4 particles with the Coulomb repulsion 1/r in a periodic 3D cell

4 identical classical particles lie in a periodic cell of volume 4, which is the primitive cell of a bcc lattice. They and their images interact by v(r) = 1/r, in a uniform neutralizing background. Enclose e₀, the least value of the energy per particle e.

Bounds, including those on the frustration, are rounded outwards (lower ones down, upper ones up). Gaps come from the printed bounds.

The edges are 1.732, 1.732, 1.732, and the wave exp(2πik·x) with indices (n₁ n₂ n₃) has k² = q/2, where q = n₁² + n₂² + n₃² + n₁n₂ + n₁n₃ + n₂n₃. Take Ewald's split v = s + w with s = erfc(√π r)/r, and let a hat denote the Fourier transform. Then e = b + ½ Σ s(r) + ½ Σ m ŵ(k). The first sum is over a particle's partners and images, averaged over particles, and the second over k ≠ 0, with m = |Σ exp(2πik·x)|²/16. The constant is b = [−ŝ(0) − w(0)]/2 = −1.5. Both sums are nonnegative, and a particle's own images give 3.35×10⁻⁵, so e₀ ≥ −1.5000.

A Bravais lattice fits if its reciprocal basis has integer indices with determinant ±4. The best found are:
basis | q | first three r (partners) | ½ Σ s | ½ Σ m ŵ | e, at most
(1 −1 −1) (1 1 −1) (1 0 1) | 2, 2, 3 | 1 (2), 1.118 (8), 1.414 (4) | 0.030934 | 0.035744 | −1.433322
(1 −1 1) (1 −1 −1) (1 1 −1) | 2, 2, 2 | 1 (6), 1.414 (12), 1.732 (8) | 0.0383 | 0.0431 | −1.4186
(1 0 0) (1 −2 0) (1 0 −2) | 1, 3, 3 | 0.866 (4), 1 (2), 1.414 (4) | 0.0821 | 0.1380 | −1.279
(1 0 0) (0 1 −2) (1 −2 0) | 1, 3, 3 | 0.829 (2), 0.866 (2), 1.09 (2) | 0.0871 | 0.1392 | −1.273
None of 304 numerical descents beats the first.

Following Delsarte and Yudin, move a function g(x) = Σ g_k cos(2πk·x)/4 from the first sum to the second. Both stay nonnegative if g lies below s summed over images and g_k ≥ −ŵ(k), and the bound rises by [g₀ − g(0)]/2. Linear programs find g, and Taylor bounds on boxes prove the inequality. Gaps are relative to the 0.0667 between b and the upper bound. Unused waves have g_k = 0, so their ½ Σ m ŵ is dropped, which is listed for the best trial on the same scale. The relaxed (dual) optimum can give an unused wave an impossible m ≤ −0.002, and the first with k² < 5.5 is named.
q up to | waves | lower bound | gap | dropped | violated | seconds
1 | 12 | −1.4728 | 59% | 54% | m(3 −1 −1) = −0.50 | 0.08
2 | 18 | −1.4522 | 28% | 12% | m(3 −1 −1) = −0.50 | 0.08
4 | 54 | −1.44068 | 11% | under 0.1% | m(3 −1 −1) = −0.50 | 0.09
7 | 134 | −1.433350 | 0.042% | under 0.1% | – | 0.2 (second of two passes)
9 | 176 | −1.433349 | 0.040% | under 0.1% | – | 0.3
So −1.433349 ≤ e₀ ≤ −1.433322.

Some waves of the best certificate, with m averaged over those related by symmetry (uncertified; 0 means zero within the solvers' tolerance):
indices | number | q | k | ŵ | ŵ + g_k | m, relaxed | m, trial
(1 0 0) | 12 | 1 | 0.707 | 0.132 | 0.00047 | 0 | 0
(1 1 −1) | 6 | 2 | 1.000 | 0.0138 | 0 | 0.67 | 0.67
(2 0 −1) | 24 | 3 | 1.225 | 0.00191 | 0 | 0.33 | 0.33
(2 0 0) | 12 | 4 | 1.414 | 0.000297 | 0 | 0.33 | 0.33
(2 1 −1) | 24 | 5 | 1.581 | 4.94×10⁻⁵ | 3.1×10⁻⁵ | 0 | 0
(3 −1 −1) | 8 | 6 | 1.732 | 8.56×10⁻⁶ | 0.0037 | 0 | 0
(3 0 −1) | 48 | 7 | 1.871 | 1.53×10⁻⁶ | 0 | 0.33 | 0.33
(2 2 −2) | 6 | 8 | 2.000 | 2.78×10⁻⁷ | 0 | 0.56 | 1
(3 0 0) | 12 | 9 | 2.121 | 5.13×10⁻⁸ | 2.2×10⁻⁵ | 0 | 0

The infinite bcc crystal has e = −1.444231. This cell provably frustrates it, by between 0.0108 and 0.0110 per particle.